Bounds from concavity in the Hubbard model on the square lattice at n = 1

Spin-½ electrons move on an infinite two-dimensional lattice. The bond vectors, in the lattice basis, are (1,0), (0,1). Each site has four bonds.

  H = −Σ_bonds t T_ij + Σ_sites (U/2) q_i²,

with T_ij = Σ_σ (c†_iσ c_jσ + h.c.) and q_i = n_i − 1. Here t = 1 and U = 8. There is n = 1 electron per site, and e is the ground-state energy per site. What do energy bounds at other values of U prove about w = ⟨∂H/∂U⟩ per site, in any ground state at U = 8?

Bounds on e and w are rounded outwards (lower ones down, upper ones up), and a tiny safety margin can shift even round values. Gaps come from the printed numbers.

Here w = 0.5⟨q_i²⟩, averaged over equivalent terms. The ground state at U = 8 is a trial state at any other U, so e(U) ≤ e(8) + (U − 8)w. A lower bound at a larger U therefore limits w from below, and one at a smaller U from above.

Lower bounds come from Anderson's argument. In a symmetry-averaged state equivalent terms have equal means, so one cell of H has the same mean as any cluster operator h with the same total coefficient for each type of term. That mean is at least the lowest level of h over all particle numbers. The coefficients are optimized on the sites 00 01 02 11, and then on 01 02 10 11 12 13 21 22, there with T_ij and S_i·S_j allowed on further pairs (S_i the spin at i), in 5 s a point. Sites are named by position, so 10 is the site at (1,0). Upper bounds are from mean-field states or strips in matrix-product states of bond dimension up to 64. The gap between the two is given relative to the energy that the upper bound gains over uncorrelated sites, filled at random so as to minimize just the on-site terms. These have energy 0.

At U = 8, with sites numbered from 1 as listed, the coefficients on four sites round to
  h = −2(T_12 + T_23 + T_24)/3 + 0.44(q_1² + q_3² + q_4²)/3 + 3.56 q_2².
With 0, 1, 2, … electrons the lowest levels are about 4.00, 0.09, −0.83, −0.94, −1.041, −0.94, −0.83, 0.09, 4.00. The proved minimum gives e ≥ −1.0411 ≥ −1.042.

At U = 16, the coefficients on four sites round to
  h = −2(T_12 + T_23 + T_24)/3 + 1.17(q_1² + q_3² + q_4²)/3 + 6.83 q_2².
The levels are about 8.00, 0.97, 0.08, −0.25, −0.552, −0.25, 0.08, 0.97, 8.00. The proved minimum gives e ≥ −0.5523 ≥ −0.553.

The table's other lower bounds, including all those on 8 sites, come from separate certificates that are not shown. Unless stated otherwise, what follows uses the better lower bound in each row.
U | lower bound, 4 sites | lower bound, 8 sites | upper bound | gap
0 | −2.310 | −2.001 | – | –
2 | −1.863 | −1.542 | – | –
4 | −1.517 | −1.169 | −0.796 | 47%
6 | −1.253 | −0.892 | – | –
8 | −1.042 | −0.698 | −0.465 | 50%
12 | −0.739 | −0.471 | – | –
16 | −0.553 | −0.350 | −0.248 | 41%
24 | −0.355 | −0.229 | – | –
32 | −0.257 | −0.169 | – | –

The chords from U = 8 are:
  to 0: w ≤ (−0.465 + 2.001)/8 ≤ 0.192
  to 2: w ≤ (−0.465 + 1.542)/6 ≤ 0.180
  to 4: w ≤ (−0.465 + 1.169)/4 ≤ 0.176
  to 6: w ≤ (−0.465 + 0.892)/2 ≤ 0.214
  to 12: w ≥ (−0.471 + 0.465)/4 ≥ −0.002
  to 16: w ≥ (−0.350 + 0.465)/8 ≥ 0.014
  to 24: w ≥ (−0.229 + 0.465)/16 ≥ 0.014
  to 32: w ≥ (−0.169 + 0.465)/24 ≥ 0.012
So 0.014 ≤ w ≤ 0.176, from U = 24 and 4. The trial state has 0.051 (uncertified). With four sites the range is 0.008 to 0.231. The short chord to 12 is not the best, and over so small a step the gap 0.233 amounts to 0.058 in w.

At U = 4 the best chords go to 12 and 0: w ≥ (−0.471 + 0.796)/8 ≥ 0.040 and w ≤ (−0.796 + 2.001)/4 ≤ 0.302, against 0.131 in the trial state.
At U = 16 the best chords go to 32 and 12: w ≥ (−0.169 + 0.248)/16 ≥ 0.004 and w ≤ (−0.248 + 0.471)/4 ≤ 0.056, against 0.014 in the trial state.
These two ranges overlap, so they do not prove that w changes at all. Concavity also fills in the table: e(10) is at least the average of −0.698 and −0.471, so at least −0.585, and at most −0.465 + 2 × (0.176) ≤ −0.113.